5 particles with the logarithmic repulsion −ln r in a periodic 2D cell

5 identical classical particles lie in a periodic cell of area 5, which is a √3 : 2 rectangle. They and their images interact by v(r) = −ln r, in a uniform neutralizing background. Enclose e₀, the least value of the energy per particle e.

Bounds, including those on the frustration, are rounded outwards (lower ones down, upper ones up). Gaps come from the printed bounds.

The edges are 2.081, 2.403, and the wave exp(2πik·x) with indices (n₁ n₂) has k² = q/17.321, where q = 4n₁² + 3n₂². Take Ewald's split v = s + w with s = ½E₁(πr²), and let a hat denote the Fourier transform. Then e = b + ½ Σ s(r) + ½ Σ m ŵ(k). The first sum is over a particle's partners and images, averaged over particles, and the second over k ≠ 0, with m = |Σ exp(2πik·x)|²/25. The constant is b = [−ŝ(0) − w(0)]/2 = −0.68049. Both sums are nonnegative, so e₀ ≥ −0.6805.

A Bravais lattice fits if its reciprocal basis has integer indices with determinant ±5. The best found are:
basis | q | first three r (partners) | ½ Σ s | ½ Σ m ŵ | e, at most
(1 2) (2 −1) | 16, 19 | 0.961 (2), 1.047 (2), 1.338 (2) | 0.0114 | 0.0145 | −0.6545
(1 1) (2 −3) | 7, 43 | 0.636 (2), 1.271 (2), 1.576 (2) | 0.072 | 0.111 | −0.497
(1 0) (0 5) | 4, 75 | 0.481 (2), 0.961 (2), 1.442 (2) | 0.186 | 0.343 | −0.151
(0 1) (5 0) | 3, 100 | 0.416 (2), 0.832 (2), 1.249 (2) | 0.275 | 0.560 | 0.155
None of 304 numerical descents beats the first.

Following Delsarte and Yudin, move a function g(x) = Σ g_k cos(2πk·x)/5 from the first sum to the second. Both stay nonnegative if g lies below s summed over images and g_k ≥ −ŵ(k), and the bound rises by [g₀ − g(0)]/2. Linear programs find g, and Taylor bounds on boxes prove the inequality. Gaps are relative to the 0.0260 between b and the upper bound. Unused waves have g_k = 0, so their ½ Σ m ŵ is dropped, which is listed for the best trial on the same scale. The relaxed (dual) optimum can give an unused wave an impossible m ≤ −0.002, and the first with k² < 5.5 is named.
q up to | waves | lower bound | gap | dropped | violated | seconds
4 | 4 | −0.6756 | 81% | 56% | m(1 1) = −0.20 | 0.2
7 | 8 | −0.6702 | 60% | 56% | m(0 2) = −0.026 | 0.1
19 | 20 | −0.6577 | 12% | 1.5% | m(3 0) = −0.10 | 0.1
36 | 32 | −0.6568 | 8.8% | 0.23% | m(2 3) = −0.51 | 0.2
52 | 50 | −0.6560 | 5.8% | under 0.1% | m(2 5) = −0.097 | 0.3
84 | 78 | −0.6560 | 5.8% | under 0.1% | m(2 5) = −0.098 | 0.09
So −0.6560 ≤ e₀ ≤ −0.6545.

Some waves of the best certificate, with m averaged over those related by symmetry (uncertified; 0 means zero within the solvers' tolerance):
indices | number | q | k | ŵ | ŵ + g_k | m, relaxed | m, trial
(0 1) | 2 | 3 | 0.416 | 0.533 | 0.528 | 0 | 0
(1 0) | 2 | 4 | 0.481 | 0.334 | 0.330 | 0 | 0
(1 1) | 4 | 7 | 0.636 | 0.111 | 0.0938 | 0 | 0
(0 2) | 2 | 12 | 0.832 | 0.0261 | 0.00601 | 0 | 0
(1 2) | 4 | 16 | 0.961 | 0.00946 | 0 | 0.39 | 0.50
(2 0) | 2 | 16 | 0.961 | 0.00946 | 0 | 0.16 | 0
(2 1) | 4 | 19 | 1.047 | 0.00462 | 0 | 0.45 | 0.50
(0 3) | 2 | 27 | 1.249 | 0.000762 | 0 | 0.51 | 0
(2 2) | 4 | 28 | 1.271 | 0.000613 | 0 | 0.25 | 0
Over all waves, and from unrounded values, the trial's ½ Σ (ŵ + g_k) m is under 1% of the gap, and its pairs' s − g is the rest.

The infinite triangular crystal has e = −0.66056. This cell provably frustrates it, by between 0.0045 and 0.0061 per particle.